A stack of six layers of electrons

Fermions with the Coulomb interaction fill parallel planes, each with density 1/(πr_s²) and a neutralizing background in that plane, with no tunnelling. In Hartree units, we bound the ground-state energy per particle, ε, for d = 10, 20 and 40.

Layer | Height z | Charge | r_s | Flavours | Principal masses
1 | 0 | −1 | 20 | 2 | 1, 4
2 | d | −1 | 15 | 6 | 0.5, 2.5
3 | 3d | −1 | 15 | 6 | 0.5, 2
4 | 4d | −1 | 15 | 1 | 0.5
5 | 5d | −1 | 15 | 2 | 0.5, 2
6 | 6d | −1 | 30 | 6 | 1, 5

Bounds on ε are rounded outwards (lower ones down, upper ones up). Gaps and the trial's gain come from the printed numbers.

A layer with ν flavours has kinetic energy at least t = 1/(ν m r_s²), and its Fermi sea has the exchange energy −8/(3π√ν r_s), with m the masses' geometric mean and exchange reduced by the ellipse. From above, each layer is independently a sea, a polarized sea or a crystal (a polarized determinant of Gaussians on a triangular lattice). Let x be its share of the particles.

Layer | Share x | t | Exchange | Best state | Kinetic | Potential
1 | 9/77 | 0.000625 | −0.0291 | crystal | 0.00433 | −0.05139
2 | 16/77 | 0.000663 | −0.0222 | crystal | 0.00923 | −0.06495
3 | 16/77 | 0.000741 | −0.0224 | crystal | 0.00962 | −0.06495
4 | 16/77 | 0.00889 | −0.0566 | crystal | 0.01276 | −0.06289
5 | 16/77 | 0.00222 | −0.0388 | crystal | 0.00962 | −0.06495
6 | 4/77 | 0.0000828 | −0.0111 | crystal | 0.00219 | −0.03470
So Σxt = 0.00268 and ε ≤ −0.0521.

From below (Onsager, Lieb–Narnhofer), smear each charge of layer i, and its background, over a ball of radius Rᵢ, and let zᵢⱼ be the layers' distances. By Newton's theorem that can only lower repulsion. The smeared energy is positive, once the self-energies 3x/(5R) are added. A sheet's potential is −2πn|z|, so unsmearing the backgrounds costs xᵢ⟨|zᵢⱼ + h − h′| − zᵢⱼ⟩/r_s,j² for each ordered pair of layers, h and h′ being heights in their balls. Within a layer that's 18xR/(35r_s²). For hollow shells 3/5 and 18/35 become 1/2 and 2/3.

d = 10 | 1 | 2 | 3 | 4 | 5 | 6
R | 15.1 | 14 | 13.1 | 11.8 | 12.8 | 16.6
R/r_s | 0.76 | 0.93 | 0.87 | 0.79 | 0.85 | 0.55
self-energy | 0.00464 | 0.00891 | 0.00952 | 0.01057 | 0.00974 | 0.00188
own background | 0.00227 | 0.00665 | 0.00622 | 0.00560 | 0.00608 | 0.00049
The overlap 3–4 (13.1 + 11.8 > 10) costs 0.00135, 1–2 (15.1 + 14 > 10) costs 0.00134, 4–5 (11.8 + 12.8 > 10) costs 0.00128, 5–6 (12.8 + 16.6 > 10) costs 0.00063 and 2–3 (14 + 13.1 > 20) costs 0.00003. The remaining overlaps 3–5 and 4–6 together cost 0.00003. So ε ≥ 0.00268 − 0.04526 − 0.02731 − 0.00466, which certifies −0.0746.

d = 20 | 1 | 2 | 3 | 4 | 5 | 6
R | 18.9 | 15.5 | 15.5 | 15 | 15.2 | 22.5
R/r_s | 0.95 | 1.0 | 1.0 | 1.0 | 1.0 | 0.75
self-energy | 0.00371 | 0.00804 | 0.00804 | 0.00831 | 0.00820 | 0.00139
own background | 0.00284 | 0.00736 | 0.00736 | 0.00712 | 0.00722 | 0.00067
The overlap 1–2 (18.9 + 15.5 > 20) costs 0.00021, 5–6 (15.2 + 22.5 > 20) costs 0.00018, 3–4 (15.5 + 15 > 20) costs 0.00013 and 4–5 (15 + 15.2 > 20) costs 0.00012. So ε ≥ 0.00268 − 0.03769 − 0.03257 − 0.00064, which certifies −0.0683.

d = 40 | 1 | 2 | 3 | 4 | 5 | 6
R | 21.6 | 16.2 | 16.2 | 16.2 | 16.2 | 31.8
R/r_s | 1.1 | 1.1 | 1.1 | 1.1 | 1.1 | 1.1
self-energy | 0.00325 | 0.00770 | 0.00770 | 0.00770 | 0.00770 | 0.00098
own background | 0.00325 | 0.00769 | 0.00769 | 0.00769 | 0.00769 | 0.00094
The overlap 5–6 costs less than 0.00001. So ε ≥ 0.00268 − 0.03503 − 0.03495 − 0.00001, which certifies −0.0674.

ε ≥ | d = 10 | d = 20 | d = 40
equal shells | −0.0785 (R = 10.5) | −0.0714 (R = 12.7) | −0.0708 (R = 13.6)
unequal shells | −0.0780 | −0.0710 | −0.0701
unequal balls | −0.0746 | −0.0683 | −0.0674
best gap/0.0548, the trial's gain over Σxt | 41% | 30% | 28%